Thermal correlation of the spin-½ compass–Heisenberg model on the triangular lattice at T = 25

The infinite triangular lattice has a site at each integer (x,y). Sites that differ by (1,0) share a bond of type 1, that differ by (0,1) share a bond of type 2, and those that differ by (1,−1) share a bond of type 3. Each site has Pauli matrices X, Y, Z, and H is the sum of 3 XᵢXⱼ + YᵢYⱼ + ZᵢZⱼ over bonds of type 1, XᵢXⱼ + 3 YᵢYⱼ + ZᵢZⱼ over bonds of type 2 and XᵢXⱼ + YᵢYⱼ + 3 ZᵢZⱼ over bonds of type 3. Bound ⟨X₁X₂⟩, where spin 1 is on the site at (0,0) and spin 2 is on the site at (1,0), in any equilibrium state at temperature T = 25 that has all of H's symmetries.

Bounds are rounded outwards (lower ones down, upper ones up), unless marked "about". Gaps come from the printed numbers.

In equilibrium no local operator a can lower the free energy, which gives the energy–entropy balance ⟨a†[H,a]⟩/T ≥ ⟨a†a⟩ ln(⟨a†a⟩/⟨aa†⟩). The right side is convex, and so at least its tangent (1 + t)⟨a†a⟩ − c⟨aa†⟩ whenever c ≥ eᵗ.

Number the nearby sites 3 = (−1,0), 4 = (0,1), 5 = (0,−1), 6 = (1,−1), 7 = (−1,1), 8 = (2,0), 9 = (1,1), 10 = (2,−1). Then [H, X₁] = −2iZ₁Y₂ − 2iZ₁Y₃ + 2iY₁Z₂ + 2iY₁Z₃ − 6iZ₁Y₄ − 6iZ₁Y₅ + 2iY₁Z₄ + 2iY₁Z₅ − 2iZ₁Y₆ − 2iZ₁Y₇ + 6iY₁Z₆ + 6iY₁Z₇ and [H, Z₁] = −6iY₁X₂ − 6iY₁X₃ + 2iX₁Y₂ + 2iX₁Y₃ − 2iY₁X₄ − 2iY₁X₅ + 6iX₁Y₄ + 6iX₁Y₅ − 2iY₁X₆ − 2iY₁X₇ + 2iX₁Y₆ + 2iX₁Y₇, and so on. Symmetry, with complex conjugation, reduces the averages needed below to m₁ = ⟨X₁X₂⟩, m₂ = ⟨Z₁Z₂⟩, m₃ = ⟨Z₂Z₃⟩, m₄ = ⟨X₂X₅⟩, m₅ = ⟨Z₂Z₅⟩ and m₆ = ⟨X₂X₃⟩. Each inequality is scaled to whole numbers.

For a lower bound:
a = −iY₂ + X₁Z₂ − iY₁ + Z₁X₂ has ⟨a†a⟩ = 4 − 4m₁ + 8m₂, ⟨aa†⟩ = 4 + 4m₁ and ⟨a†[H,a]⟩ = 16 − 152m₁ − 80m₂ − 16m₃ − 32m₄ − 16m₅ + 24m₆, and with t = 1, c = 11/4 gives 91 + 323m₁ − 480m₂ − 16m₃ − 32m₄ − 16m₅ + 24m₆ ≥ 0.
a = −iY₂ + X₁Z₂ + iY₁ − Z₁X₂ has ⟨a†a⟩ = 4 − 4m₁ − 8m₂, ⟨aa†⟩ = 4 + 4m₁ and ⟨a†[H,a]⟩ = 32 − 136m₁ − 80m₂ + 16m₃ + 64m₄ + 16m₅ + 24m₆, and with t = 1, c = 11/4 gives 107 + 339m₁ + 320m₂ + 16m₃ + 64m₄ + 16m₅ + 24m₆ ≥ 0.
The positive operator (1 − X₂X₅)(1 − X₁X₅) gives 1 + m₁ − m₂ − m₄ ≥ 0.
Added with weights 4, 7, 298, these make 1411 + 3963m₁ + 22m₂ + 48m₃ + 22m₄ + 48m₅ + 264m₆ ≥ 0. As no m exceeds 1 in size, m₁ ≥ −605/1321, about −0.458.

For an upper bound:
a = −Y₁Y₂ − Z₁Z₂ has ⟨a†a⟩ = 2 − 2m₁, ⟨aa†⟩ = 2 − 2m₁ and ⟨a†[H,a]⟩ = −72m₁ − 40m₂ + 16m₄ + 24m₆, and with t = 0, c = 1 gives −9m₁ − 5m₂ + 2m₄ + 3m₆ ≥ 0.
a = −iY₂ − X₁Z₂ − iY₁ − Z₁X₂ has ⟨a†a⟩ = 4 + 4m₁, ⟨aa†⟩ = 4 − 4m₁ + 8m₂ and ⟨a†[H,a]⟩ = −16 − 136m₁ − 96m₂ − 16m₄ − 24m₆, and with t = 0, c = 1 gives −2 − 42m₁ + 13m₂ − 2m₄ − 3m₆ ≥ 0.
a = −iY₂ − X₁Z₂ + iY₁ + Z₁X₂ has ⟨a†a⟩ = 4 + 4m₁, ⟨aa†⟩ = 4 − 4m₁ − 8m₂ and ⟨a†[H,a]⟩ = −32 − 152m₁ − 96m₂ − 16m₄ − 24m₆, and with t = −1/8, c = 23/26 gives −807 − 8527m₁ − 7096m₂ − 416m₄ − 624m₆ ≥ 0.
Added with weights 1115, 926, 1, these make −2659 − 57454m₁ − 633m₂ − 38m₄ − 57m₆ ≥ 0. As no m exceeds 1 in size, m₁ ≤ −1931/57454, about −0.034.

Imposing this for every a on k connected sites, at 12 equally spaced t up to ±0.6875, with stationarity and positive density matrices on k + 1 sites, is a semidefinite program. Gaps are relative to the size of a 14-site cluster's uncertified −0.11.
k | shapes of k sites | unknown averages | m₁ ≥ | m₁ ≤ | gap | time
1 | 1 | 2 | −1.000 | 0.252 | 1138% | 0.08 s
2 | 1 | 6 | −0.395 | −0.046 | 317% | 0.1 s
3 | 3 | 102 | −0.214 | −0.066 | 135% | 4 s

At k = 3, the range is [−0.570, 0.544] without the balance inequalities, [−0.521, −0.066] with only the negative t, [−0.214, −0.062] with only the positive t, and [−0.219, −0.065] with four t up to ±0.5625. Leaving out stationarity changes neither end by as much as 0.001. At other temperatures, with the t spaced to suit, it is [−0.035, −0.025] at T = 100, [−0.082, −0.044] at T = 50, [−0.475, −0.075] at T = 25/2 and [−0.566, −0.052] at T = 25/4.